Weighted clusters for the spin-1/2 J–Q model on the J₁–J₂ kagome lattice, J = (1, 0.4), Q = 2

Spins 1/2 sit on the infinite J₁–J₂ kagome lattice. Its 2D cell has three sites (A1 to A3), and A2(1,−1) is A2 shifted by (1,−1) cells. Each cell's twelve bonds form two symmetry classes:
class 1, J₁ = 1: A1–A2, A1–A2(1,−1), A1–A3, A1–A3(0,−1), A2–A3, A2–A3(−1,0) (first neighbours, making a connected net)
class 2, J₂ = 0.4: A1–A2(1,0), A1–A2(0,−1), A1–A3(−1,0), A1–A3(1,−1), A2–A3(0,−1), A2–A3(−1,1) (second neighbours, making separate nets)
H = Σ J Sᵢ·Sⱼ − Q Σ R counts each bond once, with Q = 2 and ħ = 1. Each cell has a term R on the rings A1–A2(0,−1)–A3(−1,0)–A2, A1–A2(1,−1)–A1(1,0)–A3, A1–A2(1,−1)–A3(1,−1)–A2(1,0), A1–A2(1,0)–A1(1,0)–A3(1,−1), A1–A3(−1,0)–A2(0,−1)–A3(0,−1) and A1–A3–A2(1,0)–A3(1,−1). On a ring 1–2–3–4, R = Π₁₂Π₃₄ + Π₁₄Π₂₃, with the singlet projector Πᵢⱼ = 1/4 − Sᵢ·Sⱼ. Bound the ground-state energy per site, e.

Bounds are rounded outwards (lower ones down, upper ones up), and a tiny safety margin can shift even round values. Unless stated otherwise, gaps and percentages come from the printed numbers.

Let c₁, c₂ be the means of ⟨S·S⟩ over each class and r that of ⟨R⟩ over the rings. Then e = 2c₁ + 0.8 c₂ − 4r. One bond has S·S = −3/4, 1/4 at total spin 0, 1, with levels −0.75, 0.25 in class 1; −0.3, 0.1 in class 2. R lies between 0 and 3/2. Term by term, e ≥ −2 × 0.75 − 2 × 0.3 − 2 × 3 = −8.1000.

Any state bounds e from above. These repeat a unit along the given cell vectors, perhaps with commuting or disjoint gates on top, so that interval arithmetic can evaluate them on the infinite lattice.
optimized unit | repeated by | e ≤
three unentangled spins | (1,0) (0,1) | −1.475 + 10⁻⁶
one 15-site cluster | (2,−3) (1,1) | −1.9334
one 15-site cluster joined by three 4-site gates | (2,−3) (1,1) | −2.0161

For Anderson's cluster bound, spread one cell's total couplings, 6 for c₁, 2.4 for c₂ and −12 for r, over the matching terms in a cluster, to make an operator W. Averaged over its symmetry copies, ⟨W⟩ = 3e in the ground state, so e ≥ λ/3 for its lowest eigenvalue λ. The weights can be tuned, and other terms added with weights that cancel over equivalent places, since neither changes that average. These are six of 50 clusters tried with tuned weights, each the best trade-off of bound and simplicity in its size range, except II, picked as a weaker contrast:
I, a square with two of its 16 neighbours: A1, A2, A1(−1,0), A2(0,−1), A3(−1,0), A1(−1,1)
II, a class-2 triangle with three of its 15 neighbours: A1, A2(1,0), A3(1,−1), A3, A1(1,0), A2(1,−1)
III, a triangle with five of its 13 neighbours: A1, A3, A2(1,0), A3(1,−1), A1(1,0), A2(1,−1), A2, A1(0,1)
IV, A1 with its eight neighbours and two further sites: A1, A2, A3, A3(0,−1), A2(1,−1), A1(1,0), A1(−1,0), A2(1,0), A2(0,−1), A3(−1,0), A3(1,−1)
V, a class-1 triangle with ten of its twelve neighbours: A1, A2, A3, A1(0,1), A3(0,−1), A2(1,0), A2(1,−1), A3(−1,0), A1(−1,1), A2(0,1), A2(0,−1), A1(−1,0), A3(−1,1)
VI, A1 with its eight neighbours and six further sites: A1, A2, A3, A3(0,−1), A2(1,−1), A1(1,0), A1(−1,0), A2(1,0), A2(0,−1), A3(−1,0), A3(1,−1), A1(0,1), A1(0,−1), A1(1,−1), A1(−1,1)

The table has certified lower bounds on e, with the number of free weights in brackets. The gap is from a row's best bound to the best trial state's energy, relative to 1.5161, that state's depth below the infinite-temperature energy −0.5.
cluster | sites | bonds by class | equal weights | tuned weights | added pair terms | added four-site terms | gap | seconds
I | 6 | 6+4 | −4.5160 | −3.2930 (9) | −3.2879 (11) | −3.1688 (24) | 76% | <0.1
II | 6 | 6+6 | −3.7001 | none free | none free | none free | 111% | <0.1
III | 8 | 10+7 | −3.5690 | −2.9183 (11) | −2.9124 (14) | −2.7749 (64) | 50% | 0.3
IV | 11 | 14+12 | −3.1562 | −2.5529 (9) | −2.5274 (12) | −2.4469 (59) | 28% | 2
V | 13 | 18+14 | −3.1128 | −2.5463 (20) | −2.5075 (38) | not run | 32% | 5
VI | 15 | 22+16 | −3.0529 | −2.5182 (12) | −2.4881 (24) | not run | 31% | 15
On IV, tuned weights close 53% of the gap from −3.1562, added pair terms 2.2% and added four-site terms 7.1%.

Number the sites of VI from 1 to 15. Each row's terms share its weight evenly.
for | terms | equal weight | mean in a ground state of that W | tuned weight
c₁ | 1–2, 1–3, 1–4, 1–5 | 12/11 | −0.154 | 6.3
c₁ | 2–3, 4–5 | 6/11 | −0.002 | 3.35
c₁ | 2–10, 3–8, 4–9, 5–11 | 12/11 | −0.241 | −1.04
c₁ | 2–15, 3–12, 4–13, 5–14 | 12/11 | −0.077 | 2.6
c₁ | 6–8, 6–11, 7–9, 7–10 | 12/11 | −0.302 | −5.82
c₁ | 8–12, 9–13, 10–15, 11–14 | 12/11 | −0.147 | 0.61
c₂ | 1–8, 1–9, 1–10, 1–11 | 0.6 | −0.181 | 1.91
c₂ | 2–4, 3–5 | 0.3 | −0.354 | 1.2
c₂ | 2–7, 3–6, 4–7, 5–6 | 0.6 | −0.194 | −1.45
c₂ | 2–12, 3–15, 4–14, 5–13 | 0.6 | −0.077 | 2.09
c₂ | 8–11, 9–10 | 0.3 | −0.141 | −1.35
r | 1–5–6–3, 7–2–1–4 | −2 | 0.507 | −2.54
r | 1–3–8–11, 1–5–11–8, 1–9–10–2, 1–10–9–4 | −4 | 0.543 | −3.7
r | 1–8–6–11, 7–9–1–10 | −2 | 0.637 | −4.01
r | 6–3–5–11, 6–5–3–8, 7–9–4–2, 7–10–2–4 | −4 | 0.819 | −1.75
Equal weights let r be 0.507 on 1–5–6–3 but 0.819 on the equivalent 6–3–5–11. Tuning gives these two terms the weights −1.3 and −0.44, and both means become 0.507 in a mixture of the tuned W's lowest states. For total Sᶻ = 1/2, 3/2, 5/2, 7/2, 9/2, W's lowest levels are −7.5546, −7.5546, −7.4402, −7.1301, −6.5060, and no other sector goes below the least of them. With these rounded weights, interval Cholesky factorization proves W ≥ −7.5547, so e ≥ −2.5183. The table's −2.5182 comes from a separate certificate, with the weights tuned to seven decimals.

That optimum still tells apart operators that the lattice makes equivalent. Added terms equalize the sets (a), (b) and (c) in turn, each the best of up to four tried, using nine of the twelve further free weights.
set | added terms | mean just before its turn | weight
(a) | S·S on 1–6, 1–7 | 0.145 | −1.32
(a) | S·S on 2–9, 3–11, 4–10, 5–8 | 0.201 | 1.23
(a) | S·S on 12–15, 13–14 | 0.246 | 0.09
(b) | S·S on 2–6, 3–7, 4–6, 5–7 | −0.056 | −0.17
(b) | S·S on 2–11, 3–9, 4–8, 5–10 | −0.038 | 0.71
(b) | S·S on 2–13, 3–14, 4–15, 5–12 | −0.050 | −0.11
(b) | S·S on 8–14, 9–15, 10–13, 11–12 | −0.044 | 0.08
(b) | S·S on 8–15, 9–14, 10–12, 11–13 | −0.080 | −0.51
(c) | S·S on 1–12, 1–13, 1–14, 1–15 | 0.126 | −0.81
(c) | S·S on 2–5, 3–4 | 0.149 | 0.69
(c) | S·S on 2–8, 3–10, 4–11, 5–9 | 0.133 | 0.2
(c) | S·S on 6–12, 6–14, 7–13, 7–15 | 0.114 | −0.08
The 15 earlier weights are now 7.93, 2.71, −0.96, 1.85, −5.96, 0.43, 3.68, 1.41, −2.99, 1.42, −1.12, −2.93, −3.63, −4.09, −1.35. With this rounding, W ≥ −7.4777, so e ≥ −2.4926, a gain of 0.0257. With unrounded weights, the three steps bring 74%, 14% and 12% of the gain. The table's −2.4881 comes from a separate certificate, with all 24 free weights tuned to seven decimals.

The best lower bound is the table's entry for IV with added four-site terms, whose certificate isn't printed. So −2.4469 ≤ e ≤ −2.0161, which is 0.5411 to 0.9719 below the unentangled state's −1.475. Diagonalizing 18 sites with periods (2,−2) (1,2) gives an uncertified −2.3274.
uncertified mean | optimum of cluster IV | best trial state | difference × coefficient in e
c₁ | −0.1832 | −0.1721 | 0.0222
c₂ | −0.1641 | −0.1290 | 0.0281
r | 0.4873 | 0.3922 | 0.3804
The last column adds up to 0.4307, which differs from cluster IV's gap of 0.4308 owing to rounding.

Retuning cluster V, without added terms, at other values of Q gives these bounds, beside its uncertified means:
Q | e ≥ | c₁ | c₂ | r
0.5 | −1.0255 | −0.19 | −0.17 | 0.50
1 | −1.5289 | −0.19 | −0.17 | 0.51
1.5 | −2.0368 | −0.19 | −0.17 | 0.51
2.5 | −3.0566 | −0.18 | −0.17 | 0.51
3 | −3.5675 | −0.18 | −0.17 | 0.51
4 | −4.5902 | −0.18 | −0.17 | 0.51
Used as a trial state at another Q, the original ground state has energy e + (−2r)(Q − 2), which can't be below that row's bound. Since e ≤ −2.0161, Q = 4 gives r ≤ (−4.5902 + 2.0161)/(−4) ≤ 0.644 and Q = 0.5 gives r ≥ (−1.0255 + 2.0161)/3 ≥ 0.330.